Is Seidl's plan optimal for three electrons with a softened Coulomb repulsion?

On a continuous line, the unit cells from x = 0 to 9 have constant densities ρ = A 0.15, B 0.25, C 0.4, D 0.45, E 0.5, F 0.45, G 0.4, H 0.25, J 0.15. Pairs at distance d repel with w = 1/√(d² + 16). V is the least mean repulsion of any plan, a joint distribution of the 3 positions with density ρ.

Bounds on V are rounded outwards (lower ones down, upper ones up), and percentages come from the printed numbers. Numbers after “at least” are rounded down, and those after “within” up, as is the constant κ.

With ∫xρ = 13.5 and ∫x²ρ = 74.40, the mean d² of a pair is at most (74.40 − 182.25/3) ≈ 13.7, which would need a fixed centre of mass. As w is falling and convex in d², V ≥ 0.550.

The running totals of ρ are 0.15, 0.4, 0.8, 1.25, 1.75, 2.2, 2.6, 2.85, 3. Seidl's plan puts particles where they reach t, t + 1 and t + 2, for t uniform in (0, 1), moving linearly through
t | positions | repulsion, at the unrounded positions
0 | 0, 3.44, 5.56 | 0.557
0.15 | 1, 3.78, 5.89 | 0.585
0.2 | 1.2, 3.89, 6 | 0.589
0.25 | 1.4, 4, 6.13 | 0.592
0.4 | 2, 4.3, 6.5 | 0.602
0.6 | 2.5, 4.7, 7 | 0.602
0.75 | 2.88, 5, 7.6 | 0.592
0.8 | 3, 5.11, 7.8 | 0.589
0.85 | 3.11, 5.22, 8 | 0.585
1 | 3.44, 5.56, 9 | 0.557
Integrating over t gives V ≤ 0.5882988. The plan would be optimal if w were convex in d, but w is concave below d ≈ 2.83. The tangent at d = 5.09 stays under w down to 0, and using it on that stretch makes w convex and gives V ≥ 0.5694025. The two differ because neighbours come within 2.12.

A plan on cell centres becomes a continuous one, with the same distances, when all particles slide together across their cells. This one gives V ≤ 0.5854:
probability | cells | d | repulsion, rounded
0.15 | AFF | 5, 5, 0 | 0.1562 + 0.1562 + 0.2500 = 0.5624
0.2 | BEG | 3, 5, 2 | 0.2000 + 0.1562 + 0.2236 = 0.5798
0.05 | BFF | 4, 4, 0 | 0.1768 + 0.1768 + 0.2500 = 0.6036
0.05 | CDG | 1, 4, 3 | 0.2425 + 0.1768 + 0.2000 = 0.6193
0.1 | CEG | 2, 4, 2 | 0.2236 + 0.1768 + 0.2236 = 0.6240
0.2 | CEH | 2, 5, 3 | 0.2236 + 0.1562 + 0.2000 = 0.5798
0.05 | CFG | 3, 4, 1 | 0.2000 + 0.1768 + 0.2425 = 0.6193
0.05 | DDH | 0, 4, 4 | 0.2500 + 0.1768 + 0.1768 = 0.6036
0.15 | DDJ | 0, 5, 5 | 0.2500 + 0.1562 + 0.1562 = 0.5624

For a lower bound, take any plan and round each coordinate up or down at random, independently and without bias, to a mesh of spacing h. That adds a variance of h²/6 on average, so if w″ ≤ κ the repulsion rises by at most κh²/6 for each pair, or κh²/2 in all. Here w″ peaks at d² = 24, and κ = 0.00317 suffices. Whatever the plan, each cell's weight goes equally to its ends, giving node occupations m. So for any potential u on the nodes, the rounded plan costs at least the mesh bound, Σmu + min(repulsion − Σu), minimized over all their configurations. For h = 1, with an optimal u rounded:
x = 0, 1, 2, 3, 4, 5, 6, 7, 8, 9: m = 0.075, 0.2, 0.325, 0.425, 0.475, 0.475, 0.425, 0.325, 0.2, 0.075; u = 0, 0.0381, 0.0819, 0.1215, 0.1372, 0.1372, 0.1215, 0.0819, 0.0381, 0
Rounded down, Σmu is 0.30209 and the minimum is 0.27865, with particles at 2, 6 and 6.

Finer meshes, with upper bounds from sliding plans across cells of side h (the best of which stands for V in gap/V), give
h | nodes | mesh bound | κh²/2, rounded up | V ≥ | V ≤ | gap/V | time
1 | 10 | 0.5807 | 0.0016 | 0.5791 | 0.5854 | 1.1% | 0.01 s
1/2 | 19 | 0.58255 | 0.00040 | 0.58215 | 0.58369 | 0.26% | 0.01 s
1/4 | 37 | 0.58296 | 0.00010 | 0.58286 | 0.58325 | 0.067% | 0.02 s
1/8 | 73 | 0.583077 | 0.000025 | 0.583052 | 0.583150 | 0.017% | 0.07 s
1/16 | 145 | 0.5831076 | 0.0000062 | 0.5831014 | 0.5831255 | 0.0041% | 0.4 s
1/32 | 289 | 0.5831145 | 0.0000016 | 0.5831129 | 0.5831191 | 0.0011% | 2 s

In the finest mesh plan, particles can coincide, and the centre of mass has variance 0.19, against 0.65 in Seidl's. A particle's mean distance to its nearest neighbour, by its cell, is (uncertified)
cell | A | B | C | D | E | F | G | H | J
Seidl's plan | 3.11 | 2.55 | 2.20 | 2.11 | 2.19 | 2.11 | 2.20 | 2.55 | 3.11
mesh plan | 4.57 | 3.63 | 1.81 | 0.52 | 1.68 | 0.52 | 1.81 | 3.63 | 4.57

The best of these bounds are 0.5831129 ≤ V ≤ 0.5831191, so Seidl's plan is too high by at least 0.88%. Changing the range in w = 1/√(d² + s), and taking the better of the mesh h = 1/16 and the bounds from Seidl's plan:
s | V ≥ | V ≤ | Seidl's plan | which is
1 | 0.9818 | 0.9819 | 0.9819 | optimal, as the tangent at d = 1.28 leaves w unchanged at all its distances
6.25 | 0.762394 | 0.762454 | 0.762715 | too high by at least 0.034%
42.25 | 0.40812 | 0.40813 | 0.41202 | too high by at least 0.95%
144 | 0.2395870 | 0.2395893 | 0.2406926 | too high by at least 0.46%